Ground state of 6 logarithmic charges on the interval (−1, 2) beside 3 fixed charges

6 classical unit charges move on the interval (−1, 2), with the pair energy −ln|x − x′|. Each also has the energy U(x) = −5 ln|x + 1| − (3/2) ln|x| − (1/2) ln|x − 2|, from a charge 5 fixed at −1, a charge 3/2 fixed at 0 and a charge 1/2 fixed at 2. Find the lowest energy E₀, and how many charges lie on each side of 0.

Bounds, including the cost of any other n, are rounded outwards (lower ones down, upper ones up). Gaps come from the printed bounds.

With the order fixed, and the number n of charges left of 0, every term is convex, so the energy lies above its tangent plane and a stationary point is that sector's minimum. Following Stieltjes, let y = Π(x − x_i). The force on x_i from the other mobile charges is y″/(2y′), and must equal U′ = −5/(x + 1) − (3/2)/x − (1/2)/(x − 2). So (x³ − x² − 2x)y″ + (14x² − 22x − 6)y′ vanishes at all 6 zeros of y, and is a multiple of y. The leading power fixes the factor as 114x + λ, with λ still free.

Moving 114xy to the left leaves a tridiagonal eigenvalue problem for λ:
1 ↦ −114x
x ↦ −100x² − 22x − 6
x² ↦ −84x³ − 46x² − 16x
x³ ↦ −66x⁴ − 72x³ − 30x²
x⁴ ↦ −46x⁵ − 100x⁴ − 48x³
x⁵ ↦ −24x⁶ − 130x⁵ − 70x⁴
x⁶ ↦ −162x⁶ − 96x⁵
The leading minors of λ minus this matrix, by the three-term recursion, are
λ
λ² + 22λ − 684
λ³ + 68λ² − 1272λ − 31464
λ⁴ + 140λ³ + 1104λ² − 178488λ − 541728
λ⁵ + 240λ⁴ + 11936λ³ − 283512λ² − 14360832λ + 45505152
λ⁶ + 370λ⁵ + 39916λ⁴ + 817368λ³ − 54772272λ² − 1246671648λ + 7660033920
λ⁷ + 532λ⁶ + 97552λ⁵ + 6730800λ⁴ + 50140800λ³ − 9466568064λ² − 161213416128λ + 1136081624832

The last has 7 real roots. Each gives a y with a different n, as isolating its zeros in interval arithmetic shows, so every sector is covered. Σx and E use the unrounded zeros.
λ | Σx | zeros | n | E, at least
−212.545 | −2.106 | −0.71, −0.549, −0.396, −0.257, −0.14, −0.054 | 6 | 44.8943
−157.843 | 0.173 | −0.667, −0.487, −0.321, −0.178, −0.069, 1.895 | 5 | 24.2119
−108.546 | 2.227 | −0.614, −0.412, −0.233, −0.092, 1.644, 1.935 | 4 | 8.5422
−64.811 | 4.05 | −0.548, −0.319, −0.13, 1.354, 1.742, 1.951 | 3 | −2.7821
−26.82 | 5.633 | −0.462, −0.2, 1.056, 1.489, 1.79, 1.96 | 2 | −10.2642
5.414 | 6.976 | −0.341, 0.765, 1.207, 1.562, 1.818, 1.965 | 1 | −14.3345
33.151 | 8.131 | 0.502, 0.92, 1.296, 1.608, 1.837, 1.969 | 0 | −15.309353
Each sector attains its E, so −15.309353 ≤ E₀ ≤ −15.309352, with n = 0. Any other n costs at least 0.97 more. For n = 0, y ≈ x⁶ − 8.131x⁵ + 26.75x⁴ − 45.35x³ + 41.48x² − 19.23x + 3.480.

Cluster bounds, for comparison. Averaging over all subsets of m charges, E is 30/(m(m − 1)) times the mean energy of a subset in the weaker field tU, with t = (m − 1)/5. The same equation gives a subset's minimum. The last column is the gap per pair, relative to the unit coupling.
m | t | best positions | minimum | factor | lower bound | gap
2 | 1/5 | 0.775, 1.927 | −1.66816 | 15 | −25.023 | 65%
3 | 2/5 | 0.648, 1.465, 1.948 | −4.01107 | 5 | −20.056 | 32%
4 | 3/5 | 0.578, 1.196, 1.684, 1.958 | −7.08660 | 5/2 | −17.717 | 16%
5 | 4/5 | 0.534, 1.032, 1.462, 1.783, 1.964 | −10.86035 | 3/2 | −16.291 | 6.5%